Quantum Max Cut on a graph with 7 vertices and 13 edges

On 7 qubits, hᵢⱼ = (1 − SWAPᵢⱼ)/2 projects on a singlet. Bound the top eigenvalue λ of Σ hᵢⱼ over the 13 edges 1–2, 1–5, 2–3, 2–5, 2–7, 3–4, 3–7, 4–5, 4–6, 4–7, 5–6, 5–7, 6–7.

Bounds are rounded outwards (lower ones down, upper ones up). Percentages come from the printed bounds, and the share of λ that the matching achieves is rounded down.

Any state's score bounds λ from below. A maximum cut, {1,3,6,7} | {2,4,5}, misses 2–5, 3–7, 4–5, 6–7, and scores 9/2 as a product state. Singlets on the matching 1–2, 3–7, 4–6 leave 1/4 on the other edges, and score 3 + 10/4 = 5.5.

From above, a star of d edges has Σh ≤ (d+1)/2, so the positive parts of 2⟨h⟩ − 1 form a fractional matching. Its dual, yᵢ + yⱼ ≥ 1 with y = 1/2 on every vertex, gives λ ≤ (13 + 3.5)/2 = 8.25.

Squares of Hermitian operators are nonnegative, and expand by h² = h and {hᵢⱼ, hᵢₖ} = (hᵢⱼ + hᵢₖ − hⱼₖ)/2.
  (9 − 4(h₃₄ + h₄₅ + h₄₆ + h₄₇))² = 81 − 32(h₃₄ + h₄₅ + h₄₆ + h₄₇) − 8(h₃₅ + h₃₆ + h₃₇ + h₅₆ + h₅₇ + h₆₇), weight 3
  (3 − 2(h₁₂ + h₁₅ + h₂₅))² = 9 − 6(h₁₂ + h₁₅ + h₂₅), weight 16
  (3 − 2(h₂₃ + h₂₇ + h₃₇))² = 9 − 6(h₂₃ + h₂₇ + h₃₇), weight 16
  (3 − 2(h₅₆ + h₅₇ + h₆₇))² = 9 − 6(h₅₆ + h₅₇ + h₆₇), weight 12
The weighted sum is ≥ 0, with constant 3×81 + 16×9 + 16×9 + 12×9 = 639. Dropping non-edges, each coefficient of −h should reach 96:
  1–2: 16×6 = 96
  1–5: 16×6 = 96
  2–3: 16×6 = 96
  2–5: 16×6 = 96
  2–7: 16×6 = 96
  3–4: 3×32 = 96
  3–7: 3×8 + 16×6 = 120
  4–5: 3×32 = 96
  4–6: 3×32 = 96
  4–7: 3×32 = 96
  5–6: 3×8 + 12×6 = 96
  5–7: 3×8 + 12×6 = 96
  6–7: 3×8 + 12×6 = 96
So λ ≤ 639/96 < 6.6563.

Diagonalization certifies 6.18115 ≤ λ ≤ 6.18116. Measured from the lower end, the stars are 33% off and these squares 7.7%. At level k of a hierarchy, a semidefinite program finds the best sum of squares of degree-k polynomials in Paulis or swaps:
  Pauli level 1 (21 moments): λ ≤ 7.7501, 25% off
  swap level 1 (126 moments): λ ≤ 6.3750, 3.1% off
  Pauli level 2 (126 moments): λ ≤ 6.2901, 1.8% off
  swap level 2 (231 moments, 2 s): λ ≤ 6.18116, <0.001% off

Uncertified ⟨h⟩ at swap level 1 (in brackets, the top eigenstate): 0.57 (0.39) on 1–2, 0.62 (0.74) on 1–5, 0.60 (0.53) on 2–3, 0.31 (0.28) on 2–5, 0.55 (0.74) on 2–7, 0.75 (0.83) on 3–4, 0.31 (0.14) on 3–7, 0.50 (0.33) on 4–5, 0.44 (0.32) on 4–6, 0.28 (0.51) on 4–7, 0.43 (0.60) on 5–6, 0.37 (0.33) on 5–7, 0.65 (0.44) on 6–7. The relaxation puts 7.716 on the 21 pairs within {1…7}, where a total spin ≥ 1/2 allows (7 − 1)(7 + 3)/8 = 7.5. That constraint alone gives 6.3075, closing 35% of the gap.

Total spin 7/2 scores 0. For each lower total spin S, the top eigenvalue, and its bound from swap level 1 with ⟨hS²⟩ = S(S+1)⟨h⟩ imposed:
  S = 5/2, irrep [6,1], dimension 7 − 1 = 6: 3.168; bound 3.169
  S = 3/2, irrep [5,2], dimension 21 − 7 = 14: 5.213; bound 5.253
  S = 1/2, irrep [4,3], dimension 35 − 21 = 14: 6.181; bound 6.285
Only S = 1/2 has a bound reaching λ.

By the printed squares alone, the matching achieves 5.5/6.6563 ≥ 82.6% of λ.